Three Coulomb attractions of strengths 4, 2 and 3 between masses 1, 1 and ∞

In the 3D continuum (ħ = 1), three particles with masses 1, 1 and ∞ have
H = p₁²/2 + p₂²/2 − 4/r₁₂ − 2/r₁₃ − 3/r₂₃.
E is the bottom of the spectrum, with particle 3 fixed, with no exchange symmetry imposed.

Final and intermediate bounds are rounded outwards (lower ones down, upper ones up), with their coefficients rounded in the safe direction and the minima after the result to the nearest. Gaps come from the printed bounds.

1. Pairs. If the momentum k is conjugate to a separation r, then ak² − g/r is a hydrogen atom, so at least −g²/(4a). A sum of such terms is at least the sum of their minima. If each particle splits its kinetic energy equally among its pairs, they get a = 1/2, 1/4, 1/4, and E ≥ −(16/(1/2) + 4/(1/4) + 9/(1/4))/4 = −21.

2. Better shares. Each of these momenta is conjugate to its pair's separation, and is squared using p₃ as a name for −p₁ − p₂:
k₁₂ = 0.57p₁ − 0.43p₂, k₁₂² = 0.57p₁² + 0.43p₂² − 0.2451p₃²
k₁₃ = 0.8p₁ − p₃/5, k₁₃² = 0.8p₁² − 0.16p₂² + p₃²/5
k₂₃ = 3p₂/4 − p₃/4, k₂₃² = −3p₁²/16 + 3p₂²/4 + p₃²/4
The kinetic energy is at least 0.61k₁₂² + 0.277k₁₃² + 0.376k₂₃², term by term:
p₁²: 0.57·0.61 + 0.8·0.277 − (3/16)·0.376 ≤ 1/2
p₂²: 0.43·0.61 − 0.16·0.277 + (3/4)·0.376 ≤ 1/2
p₃²: −0.2451·0.61 + 0.2·0.277 + (1/4)·0.376 ≤ 0
So E ≥ −(16/0.61 + 4/0.277 + 9/0.376)/4 ≥ −16.16.

3. Local energy. The positive ψ = exp(−2r₁₂ − 2r₁₃ − 3r₂₃) cancels every 1/r, and by Barta's inequality E is at least the least value of
Hψ/ψ = −4 − 2 − 9/2 − 4·cos θ₁ − 6·cos θ₂,
where θᵢ is the triangle's angle at i. The cosine terms are largest on a line with particle 3 in the middle, where they give 6 + 4 = 10. So E ≥ −20.5.

4. A trial state. Any state's mean energy bounds E from above. Put r₁₂ = x + y, r₁₃ = x + z, r₂₃ = y + z, with volume r₁₂r₁₃r₂₃ dx dy dz. For the weight exp(−αx − βy − γz), let Π = αβγ. In units of 1/Π³, the overlap (the integral of 1) is 2(α + β + γ)(αβ + αγ + βγ) − 4Π, and the integral of 1/r₁₂ is 2α²β² + (α + β + γ)Π. By parts, ψ = e^(−F) has ⟨p²⟩ = ⟨∇²F⟩/2. Take ψ = exp(−r₁₂ − 2r₁₃ − 5r₂₃/2).
ψ² has (α, β, γ) = (6, 7, 9), Π = 378 and overlap 2·22·159 − 4·378 = 5484. 1/r₁₂ gives 2·42² + 8316 = 11844, 1/r₁₃ gives 2·54² + 8316 = 14148 and 1/r₂₃ gives 2·63² + 8316 = 16254.
Then p₁² gives 11844 + 2·14148 = 40140 and p₂² gives 11844 + (5/2)·16254 = 52479. The kinetic energy is (1/2)·40140 + (1/2)·52479 = 92619/2 and the net attraction is 4·11844 + 2·14148 + 3·16254 = 124434.
Multiplying the exponents by λ gives ⟨H⟩ ≤ 8.4445λ² − 22.690λ. At λ ≈ 1.343, E ≤ −22.690²/(4·8.4445) ≤ −15.24.

Result: −16.16 ≤ E ≤ −15.24. Relative to the trial state's total binding, 15.24, the gaps are 37.8% (equal shares), 6.0% (tuned shares) and 34.5% (local energy). A large basis gives −15.37 (uncertified), 0.79 above the lower bound and 0.13 below the upper.

Since ⟨k²⟩ ≥ ⟨1/r⟩², step 2 also shows that the true ground state has Σ a(⟨1/r⟩ − g/(2a))² ≤ 16.16 − 15.24 = 0.92. Hence
⟨1/r₁₂⟩ lies within √(0.92/0.61) of 4/(2·0.61), so between 2.05 and 4.51; the trial state has 2.90.
⟨1/r₁₃⟩ lies within √(0.92/0.277) of 2/(2·0.277), so between 1.78 and 5.44; the trial state has 3.46.
⟨1/r₂₃⟩ lies within √(0.92/0.376) of 3/(2·0.376), so between 2.42 and 5.56; the trial state has 3.98.

Second case. Three particles with masses 1, 1 and ∞ have
H = p₁²/2 + p₂²/2 − 6/r₁₂ − 1/r₁₃ − 6/r₂₃.

1. Pairs. If each particle splits its kinetic energy equally among its pairs, they get a = 1/2, 1/4, 1/4, and E ≥ −(36/(1/2) + 1/(1/4) + 36/(1/4))/4 = −55.

2. Better shares. Each of these momenta is conjugate to its pair's separation, and is squared using p₃ as a name for −p₁ − p₂:
k₁₂ = 0.72p₁ − 0.28p₂, k₁₂² = 0.72p₁² + 0.28p₂² − 0.2016p₃²
k₁₃ = 0.9p₁ − p₃/10, k₁₃² = 0.9p₁² − 0.09p₂² + p₃²/10
k₂₃ = 0.7p₂ − 0.3p₃, k₂₃² = −0.21p₁² + 0.7p₂² + 0.3p₃²
The kinetic energy is at least 0.707k₁₂² + 0.0933k₁₃² + 0.443k₂₃², term by term:
p₁²: 0.72·0.707 + 0.9·0.0933 − 0.21·0.443 ≤ 1/2
p₂²: 0.28·0.707 − 0.09·0.0933 + 0.7·0.443 ≤ 1/2
p₃²: −0.2016·0.707 + 0.1·0.0933 + 0.3·0.443 ≤ 0
So E ≥ −(36/0.707 + 1/0.0933 + 36/0.443)/4 ≥ −35.73.

3. Local energy. The positive ψ = exp(−3r₁₂ − r₁₃ − 6r₂₃) cancels every 1/r, and by Barta's inequality E is at least the least value of
Hψ/ψ = −9 − 1/2 − 18 − 3·cos θ₁ − 18·cos θ₂,
where θᵢ is the triangle's angle at i. The cosine terms are largest on a line with particle 3 in the middle, where they give 18 + 3 = 21. So E ≥ −48.5.

4. A trial state. Take ψ = exp(−r₁₂ − 3r₁₃/2 − 3r₂₃).
ψ² has (α, β, γ) = (5, 8, 9), Π = 360 and overlap 2·22·157 − 4·360 = 5468. 1/r₁₂ gives 2·40² + 7920 = 11120, 1/r₁₃ gives 2·45² + 7920 = 11970 and 1/r₂₃ gives 2·72² + 7920 = 18288.
Then p₁² gives 11120 + (3/2)·11970 = 29075 and p₂² gives 11120 + 3·18288 = 65984. The kinetic energy is (1/2)·29075 + (1/2)·65984 = 95059/2 and the net attraction is 6·11120 + 11970 + 6·18288 = 188418.
Multiplying the exponents by λ gives ⟨H⟩ ≤ 8.6924λ² − 34.458λ. At λ ≈ 1.982, E ≤ −34.458²/(4·8.6924) ≤ −34.14.

Result: −35.73 ≤ E ≤ −34.14. Relative to the trial state's total binding, 34.14, the gaps are 61.1% (equal shares), 4.7% (tuned shares) and 42.1% (local energy). A large basis gives −34.53 (uncertified).

Since ⟨k²⟩ ≥ ⟨1/r⟩², step 2 also shows that the true ground state has Σ a(⟨1/r⟩ − g/(2a))² ≤ 35.73 − 34.14 = 1.59. Hence
⟨1/r₁₂⟩ lies within √(1.59/0.707) of 6/(2·0.707), so between 2.74 and 5.75; the trial state has 4.03.
⟨1/r₁₃⟩ lies within √(1.59/0.0933) of 1/(2·0.0933), so between 1.23 and 9.49; the trial state has 4.34.
⟨1/r₂₃⟩ lies within √(1.59/0.443) of 6/(2·0.443), so between 4.87 and 8.67; the trial state has 6.63.

Third case. Three particles with masses 1, 1 and ∞ have
H = p₁²/2 + p₂²/2 − 6/r₁₂ − 3/r₁₃ − 4/r₂₃.

1. Pairs. If each particle splits its kinetic energy equally among its pairs, they get a = 1/2, 1/4, 1/4, and E ≥ −(36/(1/2) + 9/(1/4) + 16/(1/4))/4 = −43.

2. Better shares. Each of these momenta is conjugate to its pair's separation, and is squared using p₃ as a name for −p₁ − p₂:
k₁₂ = 0.54p₁ − 0.46p₂, k₁₂² = 0.54p₁² + 0.46p₂² − 0.2484p₃²
k₁₃ = 0.8p₁ − p₃/5, k₁₃² = 0.8p₁² − 0.16p₂² + p₃²/5
k₂₃ = 0.7p₂ − 0.3p₃, k₂₃² = −0.21p₁² + 0.7p₂² + 0.3p₃²
The kinetic energy is at least 0.649k₁₂² + 0.279k₁₃² + 0.351k₂₃², term by term:
p₁²: 0.54·0.649 + 0.8·0.279 − 0.21·0.351 ≤ 1/2
p₂²: 0.46·0.649 − 0.16·0.279 + 0.7·0.351 ≤ 1/2
p₃²: −0.2484·0.649 + 0.2·0.279 + 0.3·0.351 ≤ 0
So E ≥ −(36/0.649 + 9/0.279 + 16/0.351)/4 ≥ −33.33.

3. Local energy. The positive ψ = exp(−3r₁₂ − 3r₁₃ − 4r₂₃) cancels every 1/r, and by Barta's inequality E is at least the least value of
Hψ/ψ = −9 − 9/2 − 8 − 9·cos θ₁ − 12·cos θ₂,
where θᵢ is the triangle's angle at i. The cosine terms are largest on a line with particle 3 in the middle, where they give 12 + 9 = 21. So E ≥ −42.5.

4. A trial state. Take ψ = exp(−3r₁₂/2 − 5r₁₃/2 − 3r₂₃).
ψ² has (α, β, γ) = (8, 9, 11), Π = 792 and overlap 2·28·259 − 4·792 = 11336. 1/r₁₂ gives 2·72² + 22176 = 32544, 1/r₁₃ gives 2·88² + 22176 = 37664 and 1/r₂₃ gives 2·99² + 22176 = 41778.
Then p₁² gives (3/2)·32544 + (5/2)·37664 = 142976 and p₂² gives (3/2)·32544 + 3·41778 = 174150. The kinetic energy is (1/2)·142976 + (1/2)·174150 = 158563 and the net attraction is 6·32544 + 3·37664 + 4·41778 = 475368.
Multiplying the exponents by λ gives ⟨H⟩ ≤ 13.988λ² − 41.934λ. At λ ≈ 1.499, E ≤ −41.934²/(4·13.988) ≤ −31.42.

Result: −33.33 ≤ E ≤ −31.42. Relative to the trial state's total binding, 31.42, the gaps are 36.9% (equal shares), 6.1% (tuned shares) and 35.3% (local energy). A large basis gives −31.70 (uncertified).

In the trial state at λ = 1.499, ⟨p₁²⟩ ≈ 28.340, ⟨p₂²⟩ ≈ 34.520 and ⟨p₃²⟩ ≈ 43.508. The pair terms of step 2 then average:
12: 0.649·20.375 − 6·4.3034 ≈ −12.60, against the minimum −13.87
13: 0.279·25.850 − 3·4.9804 ≈ −7.73, against the minimum −8.06
23: 0.351·31.265 − 4·5.5245 ≈ −11.12, against the minimum −11.40